Contact wells on a network of wires

(a) A network has the vertices A, B, C, D, wires of lengths AB = 2, AC = 2, AD = 2 and BD = 1, and one infinite lead at A and two infinite leads at B. A continuous ψ on it has the energy ∫ψ′² − Σgᵢψ(i)², with g = (3, 1, 1/2, 3/2) at the vertices. Enclose the lowest energy E₀.
(b) As in (a), with g = (3, 1, 1, 3/2).
(c) As in (a), with g = (3, 1, 2, 3/2).

Bounds are rounded outwards (lower ones down, upper ones up). Gaps and percentages come from the rounded numbers as printed.

(a) At fixed values v on the wells, the least ∫(ψ′² + κ²ψ²) is κv·Mv. A stretch of length L adds coth κL to M's diagonal at both ends and −1/sinh κL between them, and a half-line adds 1. So E₀ ≥ −κ² exactly when κM − diag g ≥ 0, and as no off-diagonal entry is positive it is enough that κ(Mv)ᵢ ≥ gᵢvᵢ for one positive v. Rational e^κ makes M rational.

κ = ln(7/2) gives (coth, 1/sinh) = (53/45, 28/45) for L = 1 and (2417/2385, 392/2385) for L = 2. With v = (1, 1, 1, 1),
  (188/53) ln(7/2) ≥ 3, as (Mv)₁ = 3212/795 − 392/2385 − 392/2385 − 392/2385 = 188/53
  (1624/477) ln(7/2) ≥ 1, as (Mv)₂ = −392/2385 + 3332/795 − 28/45 = 1624/477
  (45/53) ln(7/2) ≥ 1/2, as (Mv)₃ = −392/2385 + 2417/2385 = 45/53
  (670/477) ln(7/2) ≥ 3/2, as (Mv)₄ = −392/2385 − 28/45 + 1742/795 = 670/477
so E₀ ≥ −ln²(7/2) > −1.570.

κ = ln(5/2) gives (coth, 1/sinh) = (29/21, 20/21) for L = 1 and (641/609, 200/609) for L = 2. With v = (5, 2, 4, 5),
  (10460/609) ln(5/2) ≥ 15, as (Mv)₁ = 4220/203 − 400/609 − 800/609 − 1000/609 = 10460/609
  (500/203) ln(5/2) ≥ 2, as (Mv)₂ = −1000/609 + 1800/203 − 100/21 = 500/203
  (1564/609) ln(5/2) ≥ 2, as (Mv)₃ = −1000/609 + 2564/609 = 1564/609
  (250/29) ln(5/2) ≥ 15/2, as (Mv)₄ = −1000/609 − 40/21 + 2470/203 = 250/29
so E₀ ≥ −ln²(5/2) > −0.840.

κ = ln(7/3) gives (coth, 1/sinh) = (29/20, 21/20) for L = 1 and (1241/1160, 441/1160) for L = 2. Then v = (2, 1, 1, 2) has Mv = (4001/580, 385/232, 359/1160, 1873/580), and κv·Mv = (4001/290 + 385/232 + 359/1160 + 1873/290) ln(7/3) < 12 + 1 + 1/2 + 6 = Σgv². So E₀ ≤ −ln²(7/3) < −0.717.

So −0.840 ≤ E₀ ≤ −0.717, a gap of 16% of |E₀|. Numerically (uncertified) E₀ ≈ −0.7680. On the same scale the lower bounds −1.570 and −0.840 miss it by 104% and 9.4%, and the upper by 6.6%.

(b) κ = ln(7/2) gives (coth, 1/sinh) = (53/45, 28/45) for L = 1 and (2417/2385, 392/2385) for L = 2. With v = (1, 1, 1, 1),
  (188/53) ln(7/2) ≥ 3, as (Mv)₁ = 3212/795 − 392/2385 − 392/2385 − 392/2385 = 188/53
  (1624/477) ln(7/2) ≥ 1, as (Mv)₂ = −392/2385 + 3332/795 − 28/45 = 1624/477
  (45/53) ln(7/2) ≥ 1, as (Mv)₃ = −392/2385 + 2417/2385 = 45/53
  (670/477) ln(7/2) ≥ 3/2, as (Mv)₄ = −392/2385 − 28/45 + 1742/795 = 670/477
so E₀ ≥ −ln²(7/2) > −1.570.

κ = ln 3 gives (coth, 1/sinh) = (5/4, 3/4) for L = 1 and (41/40, 9/40) for L = 2. With v = (3, 1, 13, 2),
  (69/8) ln 3 ≥ 9, as (Mv)₁ = 489/40 − 9/40 − 117/40 − 9/20 = 69/8
  (21/10) ln 3 ≥ 1, as (Mv)₂ = −27/40 + 171/40 − 3/2 = 21/10
  (253/20) ln 3 ≥ 13, as (Mv)₃ = −27/40 + 533/40 = 253/20
  (25/8) ln 3 ≥ 3, as (Mv)₄ = −27/40 − 3/4 + 91/20 = 25/8
so E₀ ≥ −ln²3 > −1.207.

κ = ln(11/4) gives (coth, 1/sinh) = (137/105, 88/105) for L = 1 and (14897/14385, 3872/14385) for L = 2. Then v = (1, 0, 3, 0) has Mv = (452/137, −3872/14385, 40819/14385, −3872/14385), and κv·Mv = (452/137 + 40819/4795) ln(11/4) < 3 + 9 = Σgv². So E₀ ≤ −ln²(11/4) < −1.023.

So −1.207 ≤ E₀ ≤ −1.023, a gap of 17% of |E₀|. Numerically (uncertified) E₀ ≈ −1.0676. On the same scale the lower bounds −1.570 and −1.207 miss it by 47% and 13%, and the upper by 4.2%.

(c) κ = ln 8 gives (coth, 1/sinh) = (65/63, 16/63) for L = 1 and (4097/4095, 128/4095) for L = 2. With v = (1, 1, 1, 1),
  (254/65) ln 8 ≥ 3, as (Mv)₁ = 5462/1365 − 128/4095 − 128/4095 − 128/4095 = 254/65
  (2192/585) ln 8 ≥ 1, as (Mv)₂ = −128/4095 + 5504/1365 − 16/63 = 2192/585
  (63/65) ln 8 ≥ 2, as (Mv)₃ = −128/4095 + 4097/4095 = 63/65
  (1022/585) ln 8 ≥ 3/2, as (Mv)₄ = −128/4095 − 16/63 + 2774/1365 = 1022/585
so E₀ ≥ −ln²8 > −4.33.

κ = ln 7 gives (coth, 1/sinh) = (25/24, 7/24) for L = 1 and (1201/1200, 49/1200) for L = 2. Then v = (0, 0, 1, 0) has Mv = (−49/1200, 0, 1201/1200, 0), and κv·Mv = (1201/1200) ln 7 < 2 = Σgv². So E₀ ≤ −ln²7 < −3.78.

So −4.33 ≤ E₀ ≤ −3.78, a gap of 14% of |E₀|. Numerically (uncertified) E₀ ≈ −3.999. On the same scale the lower bound misses it by 8.3%, and the upper by 5.5%.